A ring of 23 squares around 1/2 of a flux quantum

· A B C D · ·
· E F ○ G H I
· J K ○ ○ L ·
M N ○ ○ O P ·
Q R S T U V W

A flux f = 1/2 threads the hole ○, and the lettered unit squares are field-free, with Neumann walls. Bound the lowest eigenvalue λ₁ of the continuum magnetic Laplacian.

Bounds, including those on the difference between two levels, are rounded outwards (lower ones down, upper ones up). Gaps and that difference come from the printed bounds.

For an upper bound, let ψ have constant modulus, and let its phase change only across the strips from the hole to the outside: C, L, S and T of length 1; DG, EF, JK, MN, OP and OU of length 2; BFK and GHI of length 3. They cross at right angles in F, G, K and O, and add like resistors, to Σ1/length = 23/3, so λ₁ ≤ π²/(23×23/3) ≤ 0.0560.

From below, split ψ into its means on the squares and a remainder, which costs at least π². That gives 1/λ₁ ≤ 1/a + 1/π², where a is the lowest level of the squares' graph Laplacian, with the phase π on RS. Less 0.029, that matrix has these Gaussian pivots:

square | neighbours | diagonal | pivot
A | B E | 1.971 | 1.971
B | A C F | 2.971 | 2.464
C | B D | 1.971 | 1.565
D | C G | 1.971 | 1.332
E | A F J | 2.971 | 2.319
F | B E K | 2.971 | 1.697
G | D H | 1.971 | 1.179
H | G I L | 2.971 | 2.123
I | H | 0.971 | 0.500
J | E K N | 2.971 | 2.336
K | F J | 1.971 | 0.565
L | H P | 1.971 | 1.001
M | N Q | 1.971 | 1.971
N | J M R | 2.971 | 1.394
O | P U | 1.971 | 1.971
P | L O V | 2.971 | 1.432
Q | M R | 1.971 | 1.275
R | N Q S | 2.971 | 0.760
S | R T | 1.971 | 0.654
T | S U | 1.971 | 0.443
U | O T V | 2.971 | 0.700
V | P U W | 2.971 | 1.030
W | V | 0.971 | 6.6×10⁻⁵

All 23 are positive, so a > 0.029 and λ₁ ≥ 0.0289. On Crouzeix–Raviart triangles of diameter h:

h | edges | Liu's bound | linear Ritz | gap/Ritz | time
1 | 157 | 0.0335 | 0.0429 | 22% | 10 ms
1/2 | 590 | 0.0357 | 0.0395 | 9.6% | 30 ms
1/4 | 2284 | 0.0367 | 0.0383 | 4.2% | 50 ms
1/8 | 8984 | 0.03715 | 0.03776 | 1.6% | 0.2 s

Given Liu's bound on a higher level, Lehmann–Goerisch with quartic elements encloses two.

f | graph bound | given | λ₁ | λ₂ | strips' bound
1/10 | 0.00129 | λ₃ ≥ 0.203 | 0.001627 to 0.001628 | 0.1153 to 0.1154 | 3π²/13225 ≤ 0.00224
1/5 | 0.00518 | λ₃ ≥ 0.227 | 0.006492 to 0.006493 | 0.09634 to 0.09636 | 12π²/13225 ≤ 0.00896
3/10 | 0.0115 | λ₃ ≥ 0.254 | 0.01453 to 0.01454 | 0.07597 to 0.07599 | 27π²/13225 ≤ 0.0202
2/5 | 0.0203 | λ₃ ≥ 0.281 | 0.02561 to 0.02562 | 0.05697 to 0.05699 | 48π²/13225 ≤ 0.0359
9/20 | 0.0253 | λ₃ ≥ 0.291 | 0.03213 to 0.03214 | 0.04843 to 0.04844 | 243π²/52900 ≤ 0.0454
1/2 | 0.0289 | λ₃ ≥ 0.296 | 0.03744 to 0.03745 | 0.04243 to 0.04245 | 3π²/529 ≤ 0.0560

At f = 1/2 they avoid crossing by 0.00498 to 0.00501, and the lower quartic state has these probabilities, in percent and uncertified:

  · 7.8 6.7 4.5 2.6   ·   ·
  · 8.1 7.7   ○ 1.4 0.5 0.4
  · 8.3 8.3   ○   ○ 0.1   ·
8.3 8.0   ○   ○ 0.8 0.4   ·
8.1 7.2 5.1 2.9 1.3 0.8 0.7